N-representability conditions along a potential curve: starting from one C=N bond of the cation [CH2+]NCC(C)=O with its H7–C1–N–C3 dihedral at 30°

We compare three geometries.
A. The cation C₄H₈NO⁺ (SMILES [CH2+]NCC(C)=O, with its heavy atoms numbered from the left), turned about its C1–N bond so that the dihedral H7–C1–N–C3 is 30° (from 0°). Bond lengths in Å: C1–N 1.26.
B. The cation C₄H₈NO⁺, turned about its C1–N bond so that the dihedral H7–C1–N–C3 is 120° (from 0°). Bond lengths in Å: C1–N 1.26.
C. The cation C₄H₈NO⁺, turned about its C1–N bond so that the dihedral H7–C1–N–C3 is 180° (from 0°). Bond lengths in Å: C1–N 1.26.

We keep 4 electrons in 4 atom-centred combinations of RHF/6-31G orbitals, and freeze the other 42. They are 1 = sp(C1→N), 2 = sp(N→C1), 3 = p(C1), 4 = p(N).

H = Σ h_pq E_pq + ½ Σ (pq|rs)(E_pq E_rs − δ_qr E_ps), where E_pq = a_p†a_q + b_p†b_q, and a and b annihilate up and down electrons. Our bounds are for this finite model, defined by these rounded integrals, with h_pq = h_qp, (pq|rs) = (qp|rs) = (rs|pq) and all others zero. Repulsion integrals under 2 were replaced by their mean field. All energies are in millihartree. H leaves out the nuclear repulsion and the frozen electrons' energy, which change with the geometry, so only the gaps can be compared between geometries. Each integral is given at A/B/C.
h11 = −2224/−2180/−2230, h22 = −2824/−2836/−2823, h33 = −1931/−1904/−1937, h44 = −2410/−2411/−2406, h12 = −720/−716/−717, h13 = −1/4/0, h14 = −6/−11/0, h23 = −4/−18/0, h24 = 5/12/0, h34 = −128/−63/−139
(11|11) = 808/809/808, (11|22) = 589/588/588, (11|33) = 618/599/619, (11|44) = 439/432/439, (22|22) = 1024/1023/1024, (22|33) = 430/453/428, (22|44) = 742/716/744, (33|33) = 615/574/617, (33|44) = 353/370/352, (44|44) = 730/686/735
(12|12) = 17/17/17, (13|13) = 72/62/72, (14|14) = 5/7/5, (23|23) = 2/6/2, (24|24) = 88/82/88, (34|34) = 5/7/5
(11|12) = 32/32/32, (11|13) = 2/6/0, (11|14) = 2/7/0, (11|24) = 0/3/0, (11|34) = −2/−8/0, (22|12) = 16/16/16, (22|13) = 2/5/0, (22|24) = 0/3/0, (22|34) = −11/−18/−11, (33|12) = 7/4/7, (33|13) = 3/9/0, (33|14) = 2/5/0, (33|24) = 0/3/0, (33|34) = −8/−12/−7, (44|12) = 0/0/−2, (44|13) = 0/2/0, (44|14) = 0/−3/0, (44|24) = 0/−4/0, (44|34) = −15/−15/−15
(12|34) = 6/4/6, (13|14) = 10/6/10, (13|23) = 3/−2/3, (13|24) = 23/13/24, (14|23) = 3/2/3, (14|24) = 8/9/8, (23|24) = 3/0/3, (24|34) = 0/−2/0

We want one set of conditions that bounds the energy E of the lowest singlet well at all three geometries. Which are needed where? The variational 2-RDM (two-electron reduced density matrix) lower bound, or bootstrap, is a semidefinite program. Its unknowns are the one- and two-body moments (expectation values), and it minimizes ⟨H⟩ under conditions that the true state meets. The moments that it finds, the minimizer, need not be those of any state. They can be taken real, and averaged over spin rotations and the changes of orbitals' signs that leave H unchanged. We start with the sum rules ⟨N⟩ = 4, ⟨E_pq N⟩ = 4⟨E_pq⟩ and ⟨S²⟩ = 0, and with ⟨O†O⟩ ≥ 0 for every O that removes two electrons (the P condition), adds two (Q) or moves one (G). At each step we try further conditions, going on to larger ones, up to a limit, if none gains much. We shortlist them by their results, and from that list keep the cheapest that lowers the largest gap at least half as much as the best.

For orbital 1, say, α1 = a1†a1, β1 = b1†b1, α1′ = 1 − α1, n1 = E11, m1 = 2 − n1, q1 = n1 − 1, S1 is its spin, and s1 projects on single occupation. Numbers are computed in floating point unless they are called proved. Proved bounds are rounded outwards. Unproved energies and gains can be off by 1 in their last digit, as we round them so that they add up. Working uses the printed numbers, an expectation value given without working uses the unrounded moments, and a 0 may be a small number rounded.

The upper bounds come from trial states. Their main configurations are given as the number of electrons in each orbital, with their weights rounded down.
At A, the lowest singlet eigenvector is at −7811.044, with 1111 31.2%, 0211 20.3%, 1102 19.9%, 0202 8.3%, 2002 7.5%, 2011 7.3%.
At B, the lowest singlet eigenvector is at −7719.377, with 1102 31.2%, 1111 22.0%, 0211 15.0%, 0202 14.1%, 2002 10.8%, 2011 4.9%.
At C, the lowest singlet eigenvector is at −7827.810, with 1111 31.7%, 0211 20.5%, 1102 19.1%, 0202 8.0%, 2011 7.5%, 2002 7.2%.

Step 1. P, Q and G leave gaps of 1.087, 0.546 and 1.108.

We look at A. We show a few of the moments, rounded, in units of 10⁻⁴. We mostly pick ones that differ a lot from the trial state's, or that a test below depends on.
moment | meaning | trial state | minimizer
s3 | p(C1) singly occupied | 5894 | 5960
s4 | p(N) singly occupied | 5893 | 5960
S1·S2 | spin correlation of sp(C1→N) and sp(N→C1) | −4004 | −4037
S3·S4 | spin correlation of p(C1) and p(N) | −4407 | −4458
E21² | a pair from sp(C1→N) to sp(N→C1) | 4229 | 4188
E31E42 | electrons from sp(C1→N) to p(C1) and from sp(N→C1) to p(N) | 117 | 83
E41E32 | electrons from sp(C1→N) to p(N) and from sp(N→C1) to p(C1) | 148 | 106
Against the trial state, the minimizer changes the terms of H that move no electrons by −2.98. Among the others, it saves most on moving two electrons from sp(C1→N) and sp(N→C1) to p(C1) and p(N) (−0.18), then a pair from sp(C1→N) to sp(N→C1) (−0.07).

To find the numbered tests, we scan thousands of simple inequalities at the minimizer, and pick a few that it breaks, favouring short ones with a large estimated gain.

Erdahl's T1 condition is ⟨O†O + OO†⟩ ≥ 0 for any sum O of products of three annihilators. The three-body terms cancel.
(1) This tests the amplitude for moving two electrons from sp(C1→N) and sp(N→C1) to p(C1) and p(N) with the T1 operators u = a3b3a4 and v = a1a2b3, writing (u,v) for ⟨u†v + vu†⟩.
(u,u) = ⟨α3β3α4 + α3′β3′α4′⟩ = ⟨½ − ½ s3 + ½ q3q4⟩ = 5000 − ½(5960) + ½(−4040) = 0
(v,v) = ⟨α1α2β3 + α1′α2′β3′⟩ = ⟨¼ + ¼ q1q2 + ¼ q1q3 + ¼ q2q3 + ⅓ S1·S2 − ⅓ S1·S3 − ⅓ S2·S3⟩ = 2500 + ¼(−4601) + ¼(−123) + ¼(123) + ⅓(−4037) − ⅓(181) − ⅓(−192) = 7.75
(u,v) = ⟨−a3†a4†a2a1⟩ = ⟨−⅙ E31E42 + ⅙ E41E32⟩ = −⅙(83) + ⅙(106) ≈ 3.8
For O = 2u − v, (O,O) = 4(0) + 7.75 − 4(3.8) = −7.45, which is impossible. The trial state gives 0.4.

We look at B.
moment | meaning | trial state | minimizer
s3 | p(C1) singly occupied | 4199 | 4253
S3·S4 | spin correlation of p(C1) and p(N) | −3140 | −3182
E21² | a pair from sp(C1→N) to sp(N→C1) | 4267 | 4239
E31E41 | electrons from sp(C1→N) to p(C1) and from sp(C1→N) to p(N) | −39 | −44
E41E32 | electrons from sp(C1→N) to p(N) and from sp(N→C1) to p(C1) | 133 | 101
Against the trial state, the minimizer changes the terms of H that move no electrons by −1.23. Among the others, it saves most on moving two electrons from sp(C1→N) and sp(N→C1) to p(C1) and p(N) (−0.07), then a pair from sp(C1→N) to sp(N→C1) (−0.05), then an electron from p(C1) to p(N) (−0.04).

(2) This tests the amplitude for moving a pair from sp(C1→N) to sp(N→C1) with the T1 operators u = a3b3a4, v = a1b1a3 and w = a2b2a3.
(u,u) = ⟨α3β3α4 + α3′β3′α4′⟩ = ⟨½ − ½ s3 + ½ q3q4⟩ = 5000 − ½(4253) + ½(−5747) = 0
(v,v) = ⟨α1β1α3 + α1′β1′α3′⟩ = ⟨½ − ½ s1 + ½ q1q3⟩ = 5000 − ½(5434) + ½(256) = 2411
(w,w) = ⟨α2β2α3 + α2′β2′α3′⟩ = ⟨½ − ½ s2 + ½ q2q3⟩ = 5000 − ½(5434) + ½(−256) = 2155
(u,v) = ⟨−a4†b3†b1a1⟩ = ⟨−½ E31E41⟩ = −½(−44) = 22
(u,w) = ⟨−a4†b3†b2a2⟩ = ⟨−½ E32E42⟩ = −½(10) = −5
(v,w) = ⟨a2†b2†b1a1⟩ = ⟨½ E21²⟩ = ½(4239) = 2119.5
For O = 14u − v + w, (O,O) = 196(0) + 2411 + 2155 − 28(22) + 28(−5) − 2(2119.5) = −429, which is impossible. The trial state gives 153.

We look at C.
moment | meaning | trial state | minimizer
s2 | sp(N→C1) singly occupied | 5351 | 5393
s4 | p(N) singly occupied | 5981 | 6047
S3·S4 | spin correlation of p(C1) and p(N) | −4473 | −4524
E31E42 | electrons from sp(C1→N) to p(C1) and from sp(N→C1) to p(N) | 117 | 82
E41E32 | electrons from sp(C1→N) to p(N) and from sp(N→C1) to p(C1) | 146 | 103
Against the trial state, the minimizer changes the terms of H that move no electrons by −3.10. Among the others, it saves most on moving two electrons from sp(C1→N) and sp(N→C1) to p(C1) and p(N) (−0.19), then a pair from sp(C1→N) to sp(N→C1) (−0.07).

(3) This tests the amplitude for moving two electrons from sp(C1→N) and sp(N→C1) to p(C1) and p(N) with the T1 operators u = a1a2b2 and v = b2a3a4.
(u,u) = ⟨α1α2β2 + α1′α2′β2′⟩ = ⟨½ − ½ s2 + ½ q1q2⟩ = 5000 − ½(5393) + ½(−4607) = 0
(v,v) = ⟨β2α3α4 + β2′α3′α4′⟩ = ⟨¼ + ¼ q2q3 + ¼ q2q4 + ¼ q3q4 − ⅓ S2·S3 − ⅓ S2·S4 + ⅓ S3·S4⟩ = 2500 + ¼(158) + ¼(−158) + ¼(−3954) − ⅓(−191) − ⅓(180) + ⅓(−4524) ≈ 7.2
(u,v) = ⟨a3†a4†a2a1⟩ = ⟨⅙ E31E42 − ⅙ E41E32⟩ = ⅙(82) − ⅙(103) = −3.5
For O = 2u + v, (O,O) = 4(0) + 7.2 + 4(−3.5) = −6.8, which is impossible. The trial state gives 0.4.

T2 is like T1, but for products of a creator followed by two annihilators.
(4) This tests the amplitude for moving two electrons from sp(N→C1) and p(C1) to sp(C1→N) and p(N) with the T2 operators u = E24a4, v = E13a4 and w = E14a4.
(u,u) = ⟨½ − ½ s4 − ½ q2q4⟩ = 2056
(v,v) = ⟨½ − ½ q1q3 − ½ q1q4 + ½ q3q4 − 2 S1·S3⟩ = 2663
(w,w) = ⟨½ − ½ s4 − ½ q1q4⟩ = 1897
(u,v) = ⟨½ E42E13⟩ = −2290
(u,w) = ⟨−½ E21q4⟩ = −1437
(v,w) = ⟨½ E43n4 + ½ E13E41⟩ = 1263
For O = 4u + 3v + w, (O,O) = 16(2056) + 9(2663) + 1897 + 24(−2290) + 8(−1437) + 6(1263) = −118, which is impossible. The trial state gives 144. Mixing in 118/262 ≈ 45% of the trial state would repair it, so alone it can close at most that much of the gap.

Braces limit O to some orbitals. Three sets in braces give the orbitals for each of O's three factors. Doublet or quartet limits O to that spin.
A condition's cost is its number of Lagrange multipliers: one for an equation or inequality, and r(r + 1)/2 for each spin block with r rows, which makes 424 for P, Q and G. Its gain is the rise in the bound when we add it and solve again.
To search for good orbitals for a type of condition, we estimate the gains of many choices at one geometry, solve with up to three of the most promising, and list the best at that geometry. Other candidates may just take the orbitals of a numbered test. In all we solve with 17 conditions, and list 11.
condition | cost | gain at A | gain at B | gain at C | largest gap
(4) alone | 1 | 0.011 | 0.000 | 0.048 | 1.076
(3) alone | 1 | 0.085 | 0.018 | 0.080 | 1.028
quartet T2 on {1,2} | 3 | 0.000 | 0.000 | 0.000 | 1.108
(3) with any coefficients | 3 | 0.103 | 0.023 | 0.099 | 1.009
(2) with any coefficients | 6 | 0.052 | 0.027 | 0.053 | 1.055
(4) with any coefficients | 6 | 0.049 | 0.000 | 0.052 | 1.056
T1 on {4}{1,4}{3,4} | 11 | 0.001 | 0.000 | 0.000 | 1.108
(1) for every choice of orbitals | 24 | 0.095 | 0.024 | 0.090 | 1.018
(2) for every choice of orbitals | 24 | 0.042 | 0.028 | 0.042 | 1.066
doublet T1 on {1}{1,3}{2,3,4} | 36 | 0.189 | 0.040 | 0.190 | 0.918
T2 on {1,2}†{3,4}{3,4} | 39 | 0.285 | 0.082 | 0.301 | 0.807
We keep doublet T1 on {1}{1,3}{2,3,4}, and the gaps become 0.898, 0.506 and 0.918.

Step 2. The largest gap is at C. The unit is now 10⁻⁵.
moment | meaning | trial state | minimizer
s3 | p(C1) singly occupied | 59809 | 60290
S1·S2 | spin correlation of sp(C1→N) and sp(N→C1) | −40001 | −40274
S1·S4 | spin correlation of sp(C1→N) and p(N) | −1832 | −1697
S3·S4 | spin correlation of p(C1) and p(N) | −44725 | −45110
E42E13 | electrons from sp(N→C1) to p(N) and from p(C1) to sp(C1→N) | −45957 | −46188

(5) This tests the amplitude for moving two electrons from sp(C1→N) and sp(N→C1) to p(C1) and p(N) with the T1 operators u = a3b3a4, v = a1a2b3 and w = a1a2b4.
(u,u) = ⟨α3β3α4 + α3′β3′α4′⟩ = ⟨½ − ½ s3 + ½ q3q4⟩ = 8
(v,v) = ⟨α1α2β3 + α1′α2′β3′⟩ = ⟨¼ + ¼ q1q2 + ¼ q1q3 + ¼ q2q3 + ⅓ S1·S2 − ⅓ S1·S3 − ⅓ S2·S3⟩ = 71
(w,w) = ⟨α1α2β4 + α1′α2′β4′⟩ = ⟨¼ + ¼ q1q2 + ¼ q1q4 + ¼ q2q4 + ⅓ S1·S2 − ⅓ S1·S4 − ⅓ S2·S4⟩ = 49
(u,v) = ⟨−a3†a4†a2a1⟩ = ⟨−⅙ E31E42 + ⅙ E41E32⟩ = 35
(u,w) = 0
(v,w) = ⟨−b4†b3 + b4†b3α1 + b4†b3α2⟩ = ⟨⅙ E43 + ⅓ E43q1 + ⅓ E43q2 + ⅙ E13E41 + ⅙ E23E42⟩ = −10
For O = 12u − 6v − w, (O,O) = 144(8) + 36(71) + 49 − 144(35) − 24(0) + 12(−10) = −1403, which is impossible. The trial state gives 220.

(6) This tests the amplitude for moving two electrons from sp(N→C1) and p(C1) to sp(C1→N) and p(N) with the T2 operators u = E13a3, v = E24a3 and w = E23a3.
(u,u) = ⟨½ − ½ s3 − ½ q1q3⟩ = 20693
(v,v) = ⟨½ − ½ q2q3 − ½ q2q4 + ½ q3q4 − 2 S2·S4⟩ = 26922
(w,w) = ⟨½ − ½ s3 − ½ q2q3⟩ = 19025
(u,v) = ⟨½ E42E13⟩ = −23094
(u,w) = ⟨−½ E21q3⟩ = 14442
(v,w) = ⟨½ E43 − ½ E43m3 + ½ E23E42⟩ = −12676
For O = 4u + 3v − w, (O,O) = 16(20693) + 9(26922) + 19025 + 24(−23094) − 8(14442) − 6(−12676) = −1325, which is impossible. The trial state gives 1436.

We solve with 15 conditions, and list 8.
condition | cost | gain at A | gain at B | gain at C | largest gap
(5) alone | 1 | 0.045 | 0.001 | 0.048 | 0.870
quartet T2 on {1,2} | 3 | 0.000 | 0.000 | 0.000 | 0.918
(5) with any coefficients | 6 | 0.051 | 0.004 | 0.054 | 0.864
(6) with any coefficients | 6 | 0.054 | 0.000 | 0.057 | 0.861
T2 on {1}†{3,4}{3,4} | 11 | 0.001 | 0.000 | 0.001 | 0.917
(6) for every choice of orbitals | 24 | 0.013 | 0.000 | 0.051 | 0.885
doublet T2 on {1,2}†{3,4}{3,4} | 36 | 0.189 | 0.053 | 0.201 | 0.717
T1 on {1,2,4} | 37 | 0.017 | 0.009 | 0.015 | 0.903
We keep doublet T2 on {1,2}†{3,4}{3,4}, and the gaps become 0.709, 0.453 and 0.717.

Step 3. The largest gap is at C.
moment | meaning | trial state | minimizer
s3 | p(C1) singly occupied | 59809 | 60000
q1q3 | excess electrons in sp(C1→N) times excess electrons in p(C1) | −1583 | −1798
q2q4 | excess electrons in sp(N→C1) times excess electrons in p(N) | −1583 | −1804
E42² | a pair from sp(N→C1) to p(N) | −1052 | −1327
E41E32 | electrons from sp(C1→N) to p(N) and from sp(N→C1) to p(C1) | 1461 | 1754

(7) This tests the amplitude for moving two electrons from sp(C1→N) and sp(N→C1) to p(C1) and p(N) with the T1 operators u = a3b3a4 and v = a1a2b3.
(u,u) = ⟨α3β3α4 + α3′β3′α4′⟩ = ⟨½ − ½ s3 + ½ q3q4⟩ = 34.7
(v,v) = ⟨α1α2β3 + α1′α2′β3′⟩ = ⟨¼ + ¼ q1q2 + ¼ q1q3 + ¼ q2q3 + ⅓ S1·S2 − ⅓ S1·S3 − ⅓ S2·S3⟩ = 87.6
(u,v) = ⟨−a3†a4†a2a1⟩ = ⟨−⅙ E31E42 + ⅙ E41E32⟩ = 58.1
For O = 3u − 2v, (O,O) = 9(34.7) + 4(87.6) − 12(58.1) = −34.5, which is impossible. The trial state gives 14.9.

We solve with 7 conditions, and list 5.
condition | cost | gain at A | gain at B | gain at C | largest gap
(7) with any coefficients | 3 | 0.015 | 0.000 | 0.016 | 0.701
(7) for every choice of orbitals | 24 | 0.015 | 0.000 | 0.016 | 0.701
T1 on {1,2,3} | 37 | 0.000 | 0.000 | 0.000 | 0.717
T2 on {3,4}†{1,2}{1,2} | 39 | 0.000 | 0.000 | 0.000 | 0.717
T1 on {1,2}{3,4}{3,4} | 39 | 0.204 | 0.107 | 0.219 | 0.505
We keep T1 on {1,2}{3,4}{3,4}, and the gaps become 0.505, 0.346 and 0.498.

Step 4. The largest gap is at A. The unit is now 10⁻⁴.
moment | meaning | trial state | minimizer
q1q4 | excess electrons in sp(C1→N) times excess electrons in p(N) | 117 | 134
q2q3 | excess electrons in sp(N→C1) times excess electrons in p(C1) | 117 | 135
S1·S4 | spin correlation of sp(C1→N) and p(N) | −184 | −178
E31² | a pair from sp(C1→N) to p(C1) | −98 | −111
E42² | a pair from sp(N→C1) to p(N) | −106 | −118

We solve with 10 conditions, and list 4.
condition | cost | gain at A | gain at B | gain at C | largest gap
T1 on {1,2} | 3 | 0.000 | 0.000 | 0.000 | 0.505
quartet T2 on {1,2,4}†{1,3,4}{2,3,4} | 171 | 0.182 | 0.171 | 0.177 | 0.323
T2 on {2,3}†{1,4}{2,3} | 172 | 0.023 | 0.007 | 0.021 | 0.482
all of T1 | 220 | 0.225 | 0.194 | 0.198 | 0.300
We keep quartet T2 on {1,2,4}†{1,3,4}{2,3,4}, and the gaps become 0.323, 0.175 and 0.321.

Step 5. The largest gap is at A.
moment | meaning | trial state | minimizer
q1q4 | excess electrons in sp(C1→N) times excess electrons in p(N) | 117 | 135
q2q3 | excess electrons in sp(N→C1) times excess electrons in p(C1) | 117 | 135
q2q4 | excess electrons in sp(N→C1) times excess electrons in p(N) | −123 | −141
E42 | an electron from sp(N→C1) to p(N) | −48 | −76
E12E43 | electrons from sp(N→C1) to sp(C1→N) and from p(C1) to p(N) | 9656 | 9680

T2′ extends T2 by letting each of its two squares add its own single annihilators, on any of the same orbitals, to O. We can ask that a few orbitals have a positive reduced density matrix, with only the electron numbers and spins that the other orbitals can complete. Its higher moments are new unknowns, shared with any other condition on those orbitals.
We solve with 16 conditions, and list 8.
condition | cost | gain at A | gain at B | gain at C | largest gap
T1 on {1,2,3} | 37 | 0.000 | 0.000 | 0.000 | 0.323
quartet T2 on {1,2,3} | 45 | 0.015 | 0.008 | 0.012 | 0.309
density matrix of {2,3,4} | 78 | 0.151 | 0.041 | 0.147 | 0.174
doublet T1 | 210 | 0.043 | 0.023 | 0.021 | 0.300
T2 on {2,3,4}†{2}{1,3,4} | 216 | 0.009 | 0.007 | 0.000 | 0.321
all of T1 | 220 | 0.043 | 0.023 | 0.021 | 0.300
quartet T2 | 300 | 0.043 | 0.023 | 0.021 | 0.300
T2′ on {1,2,3,4}†{1,4}{1,2,3} | 1588 | 0.228 | 0.121 | 0.224 | 0.097
We keep the density matrix of {2,3,4}, and the gaps become 0.172, 0.134 and 0.174.

Step 6. The largest gap is at C. The unit is now 10⁻⁵.
moment | meaning | trial state | minimizer
q1q4 | excess electrons in sp(C1→N) times excess electrons in p(N) | 1527 | 1623
q2q3 | excess electrons in sp(N→C1) times excess electrons in p(C1) | 1527 | 1623
q2q4 | excess electrons in sp(N→C1) times excess electrons in p(N) | −1583 | −1679
E21² | a pair from sp(C1→N) to sp(N→C1) | 42225 | 42124
E12E43 | electrons from sp(N→C1) to sp(C1→N) and from p(C1) to p(N) | 97369 | 97466

We solve with 6 conditions, and list 4.
condition | cost | gain at A | gain at B | gain at C | largest gap
doublet T1 | 210 | 0.004 | 0.008 | 0.002 | 0.172
all of T1 | 220 | 0.004 | 0.008 | 0.002 | 0.172
quartet T2 | 300 | 0.004 | 0.008 | 0.002 | 0.172
T2 on {1,2,3,4}†{2,4}{1,2,3} | 1200 | 0.088 | 0.072 | 0.089 | 0.085
We keep T2 on {1,2,3,4}†{2,4}{1,2,3}, and the gaps become 0.084, 0.062 and 0.085.

The non-parallelity error, the largest gap less the smallest, has gone from 0.562 to 0.023. For comparison, P, Q and G would leave 0.280, 0.152 and 0.300 with all of T1 at a cost of 220, or 0.002, 0.004 and 0.002 with all of T2′ at a cost of 2928.

For the conditions that we kept, the Lagrange multipliers write H as a constant plus terms with nonnegative expectation values (a sum-of-squares certificate, too long to print). Rounding them and the trial states, checking in exact arithmetic and rounding the result outwards proves −7811.129 ≤ E(A) ≤ −7811.043, −7719.440 ≤ E(B) ≤ −7719.377 and −7827.896 ≤ E(C) ≤ −7827.810.
Evaluating the certificate in the trial state shows where the remaining gap at C is, rounded so as to add up: 0.010 in Q, 0.032 in G, 0.002 in the density matrix of {2,3,4} and 0.041 in T2 on {1,2,3,4}†{2,4}{1,2,3}. The other conditions have under 0.001 each.